The monomer–dimer gas on the bilayer square lattice

The infinite bilayer square lattice has sites A and B in each cell (r₁,r₂). The bonds are A–A(1,0), A–A(0,1), A–B, B–B(1,0), B–B(0,1) and their translates, where a bare letter means cell 0. Dimers cover bonds, no two sharing a site, with activity z = 1. Bound the pressure p = lim (ln Z)/N per site.

Bounds are rounded outwards (lower ones down, upper ones up). Gaps and percentages come from the printed numbers.

By Heilmann–Lieb the matching polynomial's roots are real, with squares x ≤ 4(5 − 1) = 16. So p is the mean of g(x) = ½ ln(1 + x), whose derivatives alternate in sign. By Godsil, ⟨xᵏ⟩ counts closed walks of length 2k on the tree of self-avoiding paths.

From any site, the paths of 1, 2, … steps number 5, 20, 80, 304, 1168, and the closed walks of 2, 4, … steps 5, 5² + 5×4 = 45, 5³ + 2×5×20 + 5×4² + 80 = 485, then 5709 and 70805.
With four rings of 4 bonds per cell, the mean first departs from that on the tree of all non-reversing paths at k = 4: 5725 − 8×4/2 = 5709.

For k = 0, 1, …, the moments mₖ = ⟨xᵏ⟩ begin 1, 5, 45, 485, 5709, 70805, 908937, 11956061. The means of (16 − x)xᵏ begin 11, 35, 235, 2051, 20539, 223943.

A Gauss, Radau or Lobatto rule replaces the spectrum by a few weighted nodes with the same moments up to order K, fixing none, one or both ends of x's range as nodes. The others are the roots of a polynomial that is orthogonal under the weight which vanishes at those ends. The rule integrates a Hermite interpolant of g, whose remainder has one sign, so rules with a node at 0 give lower bounds and the others upper bounds.
K = 1: Lobatto gives (11/16) g(0) + (5/16) g(16), so p ≥ 0.442.
   Gauss gives g(5), so p ≤ 0.896.
K = 2: Radau gives (4/9) g(0) + (5/9) g(9), so p ≥ 0.639.
   Radau gives (121/141) g(35/11) + (20/141) g(16) ≈ 0.614 + 0.201, so p ≤ 0.815.
K = 3: Lobatto gives (17/47) g(0) + (343/611) g(47/7) + (1/13) g(16) ≈ 0 + 0.573 + 0.109, so p ≥ 0.682.
   Gauss, from the roots of x² − 13x + 20, gives 0.6590 g((13 − √89)/2) + 0.3410 g((13 + √89)/2) ≈ 0.337 + 0.427, so p ≤ 0.764.
K = 4: Radau, from the roots of 5x² − 84x + 271, gives (76/271) g(0) + 0.4889 g((42 − √409)/5) + 0.2307 g((42 + √409)/5) ≈ 0 + 0.4102 + 0.2997, so p ≥ 0.709.
   Radau, from the roots of 85x² − 896x + 1035, gives 0.57280 g(1.3206) + 0.382276 g(9.22060) + (380/8459) g(16) ≈ 0.24110 + 0.44428 + 0.06364, so p ≤ 0.750.
K = 5: Lobatto, from the roots of 115x² − 1645x + 4306, gives 0.2441 g(0) + 0.4520 g(3.449) + 0.2763 g(10.85) + (205/7426) g(16) ≈ 0 + 0.337 + 0.342 + 0.039, so p ≥ 0.718.
   Gauss, from the roots of 95x³ − 1965x² + 9946x − 7380, gives 0.471366 g(0.89263) + 0.363067 g(6.5945) + 0.165567 g(13.197) ≈ 0.15036 + 0.36805 + 0.21963, so p ≤ 0.739.
K = 6: Radau, from the roots of 2460x³ − 60085x² + 412140x − 689843, gives 0.20275 g(0) + 0.39252 g(2.4785) + 0.27915 g(8.277) + 0.12558 g(13.67) ≈ 0 + 0.2447 + 0.3109 + 0.1686, so p ≥ 0.724.
   Radau, from the roots of 12612x³ − 229583x² + 990616x − 598797, gives 0.4234 g(0.7198) + 0.35246 g(5.508) + 0.20699 g(11.98) + 0.017190 g(16) ≈ 0.1148 + 0.3301 + 0.2653 + 0.0244, so p ≤ 0.735.

Gaps are relative to the last row's midpoint, p ≈ 0.729, and some odd K are skipped.
K | p ≥ | p ≤ | gap/p
6 | 0.724 | 0.735 | 1.5%
7 | 0.7261 | 0.7317 | 0.77%
8 | 0.7277 | 0.7307 | 0.41%
10 | 0.72873 | 0.72961 | 0.12%
12 | 0.72902 | 0.72930 | 0.038%
These rules and 12 exact moments took 0.8 s. The Mayer series begins 5/2 − 45/4 + 485/6 − 5709/8 ≈ −641.5, with growing terms. At K = 8, knowing only x ≤ 32 gives p ≤ 0.7313, and having no ceiling p ≤ 0.7317, which multiply the gap by 1.2 and 1.3.

The covered share of the sites is ρ = ⟨zx/(1 + zx)⟩. Its derivatives in x alternate too, and the rules without the top node are Padé approximants. These are the first few.
ρ ≤ 5z/(1 + 5z) ≤ 0.8334
ρ ≥ 5z/(1 + 9z) = 0.5000
ρ ≤ (5z + 20z²)/(1 + 13z + 20z²) ≤ 0.7353
ρ ≥ (25z + 195z²)/(5 + 84z + 271z²) ≥ 0.6111
ρ ≤ (475z + 5550z² + 7380z³)/(95 + 1965z + 9946z² + 7380z³) ≤ 0.6915
K = 12 gives 0.6632 ≤ ρ ≤ 0.6651. The Bethe approximation, which ignores rings, gives p ≈ 0.7278, and that lies 0.17% of p below the lower bound. As z → ∞, the upper rule for ½⟨ln x⟩ puts the entropy of close-packed dimers at most 0.4486 per site, where the Brègman–Kahn–Lovász bound ln(5!)/10 is 0.4788.